Lehmann's bounds on four ¹Σ⁺ levels of HeH₅⁵⁺ (line, R = 2 bohr)

Two electrons move in the continuum around fixed nuclei: H(1), H(2), He, H(3), H(4) and H(5) lie on a line in that order, with spacing R, where R = 2. In atomic units Ĥ = h₁ + h₂ + 1/r₁₂, with h = −∇²/2 − 1/r_H(1) − 1/r_H(2) − 2/r_He − 1/r_H(3) − 1/r_H(4) − 1/r_H(5). Energies omit the nuclear repulsion, 3·1/2 + 2·2/2 + 2·1/4 + 2·2/4 + 2·1/6 + 2/6 + 2·1/8 + 1/10 ≈ 6.017. The point group is C∞v, of whose rotations about the z axis only multiples of 45° are used to sort the states. In the sector ¹Σ⁺ (totally symmetric), the levels are E₀ ≤ E₁ ≤ …, with each multiplet counted once. Enclose the lowest few together.

Energy bounds are rounded outwards (lower ones and ρ down, upper ones up), and certified gaps are rounded up. Heights above E₀ and their percentages come from the printed bounds.

The states of h below −1.06 are counted by the eigenvalues above 1 of its Birman–Schwinger kernel. Expanding that in 3036 Sturmians, with a bound on the rest, shows that eigenvalue number 25 is at most 0.993, so there are only 24: 10×σ + 5×π + 2×δ. Gaussian orbitals |i⟩ approximate those, and 5×σ + 2×π more allow for correlation. Bounds on their residuals prove h ≥ Σ eᵢ|i⟩⟨i| − 1.06(1 − P), where P projects on all 33. These are the main ones used below, with their radius about the centre of charge, their mean inverse distance from each kind of centre (which shows where they sit) and their e:

orbital | √⟨r²⟩ | ⟨1/r_H(1)⟩ | ⟨1/r_H(2)⟩ | ⟨1/r_He⟩ | ⟨1/r_H(3)⟩ | ⟨1/r_H(4)⟩ | ⟨1/r_H(5)⟩ | e
1σ | 1.22 | 0.25 | 0.51 | 1.98 | 0.51 | 0.25 | 0.17 | −3.679
2σ | 2.14 | 0.21 | 0.41 | 0.51 | 0.99 | 0.53 | 0.25 | −2.566
3σ | 3.11 | 0.45 | 0.98 | 0.54 | 0.38 | 0.33 | 0.18 | −2.373
4σ | 3.53 | 0.18 | 0.24 | 0.37 | 0.56 | 0.88 | 0.55 | −2.103
5σ | 4.4 | 0.90 | 0.52 | 0.41 | 0.24 | 0.19 | 0.18 | −1.764
6σ | 3.9 | 0.17 | 0.24 | 0.41 | 0.39 | 0.45 | 0.63 | −1.647
7σ | 3.9 | 0.28 | 0.38 | 0.35 | 0.44 | 0.35 | 0.42 | −1.540

Without repulsion a configuration has its bare energy, the sum of its e. A state with an electron outside P is only known to lie above −3.679 − 1.06 = −4.739, a ceiling on every bound from these orbitals. Bazley's projection restores part of the repulsion: by Cauchy–Schwarz, 1/r₁₂ is at least the operator that is (Q r₁₂ Q)⁻¹ on a set Q of configurations and 0 elsewhere, so that replacement lowers every level.

Alone in Q, a configuration is lifted by 1/⟨r₁₂⟩, which is less than its true ⟨1/r₁₂⟩, while the others stay at their bare energies. The lowest few are:

sector | configuration | bare | ⟨r₁₂⟩ | bare + 1/⟨r₁₂⟩ | ⟨1/r₁₂⟩
¹Σ⁺ | (1σ)² | −3.679 − 3.679 = −7.358 | 1.113 | −6.46 | 1.23
¹Σ⁺ | 1σ 2σ | −3.679 − 2.566 = −6.245 | 2.393 | −5.83 | 0.540
¹Σ⁺ | 1σ 3σ | −3.679 − 2.373 = −6.052 | 2.613 | −5.67 | 0.525
¹Σ⁺ | 1σ 4σ | −3.679 − 2.103 = −5.782 | 3.936 | −5.53 | 0.366
¹Σ⁺ | 1σ 5σ | −3.679 − 1.764 = −5.443 | 3.608 | −5.17 | 0.398
¹Σ⁺ | 1σ 6σ | −3.679 − 1.647 = −5.326 | 4.070 | −5.08 | 0.383
¹Σ⁺ | 1σ 7σ | −3.679 − 1.540 = −5.219 | 3.769 | −4.95 | 0.349

That projection supplies a ρ ≤ Eₙ. Take the lowest n Ritz functions ψ of K correlated Gaussians, with upper bounds λ and residuals r = (Ĥ − λ)ψ. If their matrix of (Ĥ − x)(Ĥ − ρ) has k negative eigenvalues, then at least k levels lie between x and ρ, so Eₙ₋ₖ > x. That is Lehmann's bound. Even with half its kinetic energy, h is certified to stay above −7.5. So with T the electrons' kinetic energy and any s > 0, Ĥ + c ≥ (T + s)/2 for c = 15 + s/2. Dividing the product by Ĥ + c gives a weighted bound, in which (ρ + c)μ takes the place of ‖r‖² when x is near λ, for a certified μ ≥ 2⟨r|(T + s)⁻¹|r⟩. For comparison, "one by one" estimates the gap from applying that to single functions from the top down, each taking as its ρ the better of the result for the level above and Bazley's bound on it.

¹Σ⁺ has 15·16/2 (σ⊗σ) + 7·8/2 (π⊗π) + 2·3/2 (δ⊗δ) = 151 configurations. With Q made from the lowest orbitals:

orbitals | size of Q | E₀ ≥ | E₁ ≥ | E₂ ≥ | E₃ ≥ | E₄ ≥
1 | 1 | −6.460 | −6.245 | −6.052 | −5.782 | −5.443
2 | 3 | −6.457 | −6.052 | −5.819 | −5.782 | −5.443
3 | 6 | −6.444 | −5.823 | −5.782 | −5.628 | −5.443
4 | 10 | −6.438 | −5.819 | −5.631 | −5.460 | −5.443
7 | 16 | −6.428 | −5.818 | −5.619 | −5.459 | −5.326
11 | 31 | −6.418 | −5.815 | −5.617 | −5.445 | −5.128
18 | 47 | −6.414 | −5.813 | −5.615 | −5.444 | −5.128
24 | 73 | −6.408 | −5.811 | −5.610 | −5.440 | −5.107
28 | 102 | −6.392 | −5.808 | −5.608 | −5.432 | −5.106
33 | 151 | −6.361 | −5.805 | −5.602 | −5.427 | −5.100

Take n = 4, ρ = −5.1, s = 5 and c = 17.5. In brackets is each Ritz value's gap to its weighted lower bound, with both rounded outwards:

K | λ₀ | λ₁ | λ₂ | λ₃ | seconds
8 | −6.190 (7.204) | −5.638 (4.363) | −5.401 (3.237) | −5.194 (2.493) | 0.3
16 | −6.246 (2.580) | −5.735 (1.737) | −5.507 (1.431) | −5.301 (1.541) | 0.6
32 | −6.272 (0.718) | −5.768 (0.716) | −5.552 (0.888) | −5.366 (0.896) | 1.1
64 | −6.281 (0.058) | −5.782 (0.141) | −5.571 (0.252) | −5.388 (0.400) | 3.2
128 | −6.283 (0.012) | −5.785 (0.028) | −5.575 (0.039) | −5.393 (0.094) | 9.5
256 | −6.2842 (0.0012) | −5.7862 (0.0030) | −5.5764 (0.0055) | −5.394 (0.012) | 40

At K = 256, the certified gaps compare with the estimates from the matrix's diagonal alone:

level | ‖r‖²/(ρ − λ) | unweighted gap | μ(ρ + c)/(ρ − λ) | weighted gap | one by one
E₀ | 0.382/1.1842 ≈ 0.32 | 0.44 | 0.000108·12.4/1.1842 ≈ 0.0011 | 0.0012 | 0.0026
E₁ | 0.317/0.6862 ≈ 0.46 | 0.72 | 0.000159·12.4/0.6862 ≈ 0.0029 | 0.0030 | 0.0097
E₂ | 0.339/0.4764 ≈ 0.71 | 0.71 | 0.000209·12.4/0.4764 ≈ 0.0054 | 0.0055 | 0.015
E₃ | 0.355/0.294 ≈ 1.2 | 0.85 | 0.000268·12.4/0.294 ≈ 0.011 | 0.012 | 0.011

level | leading configurations (uncertified) | best enclosure | height above E₀
E₀ | (1σ)² 89%, 1σ 3σ 5% | [−6.2854, −6.2842] | —
E₁ | 1σ 2σ 78%, 1σ 4σ 15% | [−5.7892, −5.7862] | [0.4950, 0.4992] (±0.42%)
E₂ | 1σ 3σ 73%, 1σ 2σ 8% | [−5.5819, −5.5764] | [0.7023, 0.7090] (±0.47%)
E₃ | 1σ 4σ 67%, 1σ 6σ 10% | [−5.406, −5.394] | [0.8782, 0.8914] (±0.75%)